Casimir bounds for spins 1/2 on a polyhedron of 2 triangles, 2 quadrilaterals and 6 pentagons

All 14 sites have spin s = 1/2. H = Σ J Sᵢ·Sⱼ over 22 bonds:
J = 4 on 3–10, 4–5, 7–8, 9–10, 11–12, 11–14
J = 3 on 1–2, 1–5, 1–7, 2–3, 2–9, 3–4, 4–14, 5–6, 5–7, 6–7, 6–13, 8–9, 8–12, 10–11, 12–13, 13–14
Bound E₀, the lowest of its 16,384 energies, by splitting H into solvable pieces.

Bounds are rounded outwards (lower ones down, upper ones up). Gaps, the slack and its shares come from the printed numbers.

If H is a sum of pieces, E₀ is at least the sum of their lowest eigenvalues. S(A) sums the spins on the sites A, so S(A)² = Σ s(s+1) + 2Σ Sᵢ·Sⱼ. Two such spins of sizes a and b, coupled to c (written a ⊗ b → c), have S(A)·S(B) = [c(c+1) − a(a+1) − b(b+1)]/2. Images are under the 4 symmetries generated by (3 9)(4 8)(5 7)(12 14) and (1 6)(2 13)(3 12)(4 8)(5 7)(9 14)(10 11).

Minimizing each bond, E₀ ≥ −16×3×(1/2)×(1/2 + 1) − 6×4×(1/2)×(1/2 + 1) = −54. That would need S₅·S(1,4,6,7) = −4×0.75 = −3, below its minimum −1.5.

A star is a site with some of its neighbours. A linear program shares the couplings among stars:
  1.5 S₅·S(1,4,6,7) ≥ −1.5×(1/2)×(2 + 1) = −2.25; likewise S₇·S(1,5,6,8)
  S₁·S(2,5,7) ≥ −(1/2)×(3/2 + 1) = −1.25; likewise S₆·S(5,7,13)
  2 S₂·S(1,3,9) ≥ −2×(1/2)×(3/2 + 1) = −2.5; likewise S₁₃·S(6,12,14)
  S₃·S(2,4,10) ≥ −(1/2)×(3/2 + 1) = −1.25; likewise S₉·S(2,8,10), S₁₂·S(8,11,13) and S₁₄·S(4,11,13)
  2 S₄·S(3,5,14) ≥ −2×(1/2)×(3/2 + 1) = −2.5; likewise S₈·S(7,9,12)
  0.5 S₅·S(1,4,6) ≥ −0.5×(1/2)×(3/2 + 1) = −0.625; likewise S₇·S(1,6,8)
  1.5 S₁₀·S(3,9,11) ≥ −1.5×(1/2)×(3/2 + 1) = −1.875; likewise S₁₁·S(10,12,14)
  1.5 S₁₀·S(3,9) ≥ −1.5×(1/2)×(1 + 1) = −1.5; likewise S₁₁·S(12,14)
Pairs in several pieces get their full J: 2 + 1 = 3 on 1–2, 2–3, 3–4; 1.5 + 1 + 0.5 = 3 on 1–5; 2×1.5 + 1 = 4 on 3–10; 2 + 1.5 + 0.5 = 4 on 4–5; 2×1.5 = 3 on 5–7, 10–11 (and pairs equivalent by symmetry). So E₀ ≥ −2×2.25 − 2×1.25 − 2×2.5 − 4×1.25 − 2×2.5 − 2×0.625 − 2×1.875 − 2×1.5 = −30. No weights do better: ⟨Sᵢ·Sⱼ⟩ = −0.5 on 1–2, 3–10, 4–5, 6–13, 7–8, 9–10, 11–12, 11–14; −0.375 on 1–5, 1–7, 2–3, 2–9, 3–4, 4–14, 5–6, 6–7, 8–9, 8–12, 12–13, 13–14; −0.25 on 5–7, 10–11 obeys all such inequalities at this energy. But it makes S(1,5,7)² = 2.25 + 2×(−2×0.375 − 0.25) = 0.25, below its minimum 0.75.

Adding triangles:
  0.25 S₁·S(2,5,7) ≥ −0.25×(1/2)×(3/2 + 1) = −0.3125; likewise S₆·S(5,7,13)
  2.75 S₂·S(1,3,9) ≥ −2.75×(1/2)×(3/2 + 1) = −3.4375; likewise S₁₃·S(6,12,14)
  0.25 S₃·S(2,4,10) ≥ −0.25×(1/2)×(3/2 + 1) = −0.3125; likewise S₉·S(2,8,10), S₁₂·S(8,11,13) and S₁₄·S(4,11,13)
  2.75 S₄·S(3,5,14) ≥ −2.75×(1/2)×(3/2 + 1) = −3.4375; likewise S₈·S(7,9,12)
  1.25 S₅·S(1,4,6) ≥ −1.25×(1/2)×(3/2 + 1) = −1.5625; likewise S₇·S(1,6,8)
  1.5 S₁₀·S(3,9,11) ≥ −1.5×(1/2)×(3/2 + 1) = −1.875; likewise S₁₁·S(10,12,14)
  0.75 S(1,5,7)² ≥ 0.75×(1/2)×(3/2) = 0.5625; likewise S(5,6,7)²
  2.25 S₁₀·S(3,9) ≥ −2.25×(1/2)×(1 + 1) = −2.25; likewise S₁₁·S(12,14)
Pairs in several pieces get their full J: 2.75 + 0.25 = 3 on 1–2, 2–3, 3–4; 1.5 + 1.25 + 0.25 = 3 on 1–5; 2.25 + 1.5 + 0.25 = 4 on 3–10; 2.75 + 1.25 = 4 on 4–5; 2×1.5 = 3 on 5–7, 10–11 (and pairs equivalent by symmetry). Subtract the squares' s(s+1) terms, 4.5×0.75 = 3.375. So E₀ ≥ −2×0.3125 − 2×3.4375 − 4×0.3125 − 2×3.4375 − 2×1.5625 − 2×1.875 + 2×0.5625 − 2×2.25 − 3.375 = −29.25. Bicliques such as S(1,6)·S(5,7) gain nothing.

Any state's mean energy bounds E₀ from above. A collinear state with 3, 5, 7, 9, 11, 13 down frustrates 1–2, 4–14, 5–7, 8–12 and gives −6×1 − 12×0.75 + 4×0.75 = −12. In a coupled state Sᵢ acts as gᵢS(A) (projection theorem), with g = 1 at first. Joining A to B adds the energy K times the product S(A)·S(B), where K = Σ J gᵢgⱼ over the bonds between them:
  Align S(1,6,8) to 3/2: g = 1/3.
  Align S(2,10) to 1: g = 1/2.
  Align S(3,9) to 1: g = 1/2.
  Align S(11,13) to 1: g = 1/2.
  Align S(12,14) to 1: g = 1/2.
  S(1,6,8) with S₇, 3/2 ⊗ 1/2 → 1: product (2 − 3.75 − 0.75)/2 = −1.25, K = 2×3×(1/3) + 4×(1/3) = 10/3, energy −25/6; g scales by (3.75 − 1.25)/2 = 5/4 and −1/4.
  S(1,6,7,8) with S₄, 1 ⊗ 1/2 → 3/2: product (3.75 − 2 − 0.75)/2 = 0.5, K = 0, energy 0; g scales by (2 + 0.5)/3.75 = 2/3 and 1/3.
  S(11,13) with S(12,14), 1 ⊗ 1 → 0: product (0 − 2 − 2)/2 = −2, K = 2×4×(1/2)×(1/2) + 2×3×(1/2)×(1/2) = 3.5, energy −7.
  S(2,10) with S(3,9), 1 ⊗ 1 → 0: product (0 − 2 − 2)/2 = −2, K = 2×3×(1/2)×(1/2) + 2×4×(1/2)×(1/2) = 3.5, energy −7.
  S(1,4,6,7,8) with S₅, 3/2 ⊗ 1/2 → 1: product (2 − 3.75 − 0.75)/2 = −1.25, K = 2×3×(5/18) + 4×(1/3) + 3×(−1/6) = 2.5, energy −3.125.
So E₀ ≤ −25/6 − 2×7 − 3.125 = −511/24, with S = 1 carried by S(1,4…8).

method | certified E₀ | relative gap to −23.119
22 bonds | ≥ −54.000 | 134%
+ 70 stars | ≥ −30.000 | 30%
+ 2 triangles | ≥ −29.250 | 27%
+ 3 bicliques | ≥ −29.250 | 27%
+ mixtures of S(A)², S(B)², S(A)·S(B) on pairs, ≤ 6 connected sites, stars or bicliques (0.3 s) | ≥ −27.635 | 20%
SDP, ⟨O†O⟩ ≥ 0 for O linear in the spins (32 moments, <0.1 s) | ≥ −39.780 | 72%
SDP, O quadratic (845 moments, 1 s) | ≥ −24.249 | 4.9%
collinear | ≤ −12.000 | 48%
coupled | ≤ −21.291 | 7.9%
diagonalization (blocks ≤ 1001, 0.8 s) | −23.120 to −23.119 | 0

Uncertified ⟨Sᵢ·Sⱼ⟩, averaged over images, in the ground state (coupled state in brackets): −0.118 (0.000) on 1–2, −0.271 (−0.382) on 1–5, −0.471 (−0.500) on 2–3, −0.109 (0.000) on 3–4, −0.474 (−0.500) on 3–10, −0.555 (−0.417) on 4–5, 0.045 (0.208) on 5–7, −0.105 (0.000) on 10–11. The last split's slack, −23.119 + 29.25 = 6.131, divides among its pieces by how far their means in that state (from unrounded correlations) exceed their minima:
piece | mean | minimum | share with images
2.75 S₄·S(3,5,14) | −2.13 | −3.4375 | 43%
2.75 S₂·S(1,3,9) | −2.91 | −3.4375 | 17%
0.75 S(1,5,7)² | 0.94 | 0.5625 | 12%
1.5 S₁₀·S(3,9,11) | −1.58 | −1.875 | 10%
1.25 S₅·S(1,4,6) | −1.37 | −1.5625 | 6%
0.25 S₁·S(2,5,7) | −0.16 | −0.3125 | 5%
2.25 S₁₀·S(3,9) | −2.13 | −2.25 | 4%
0.25 S₃·S(2,4,10) | −0.263 | −0.3125 | 3%

Diagonalization finds S = 1 for the ground state. It puts other total spins, led by 0, above −23.080, so at least 0.039 higher.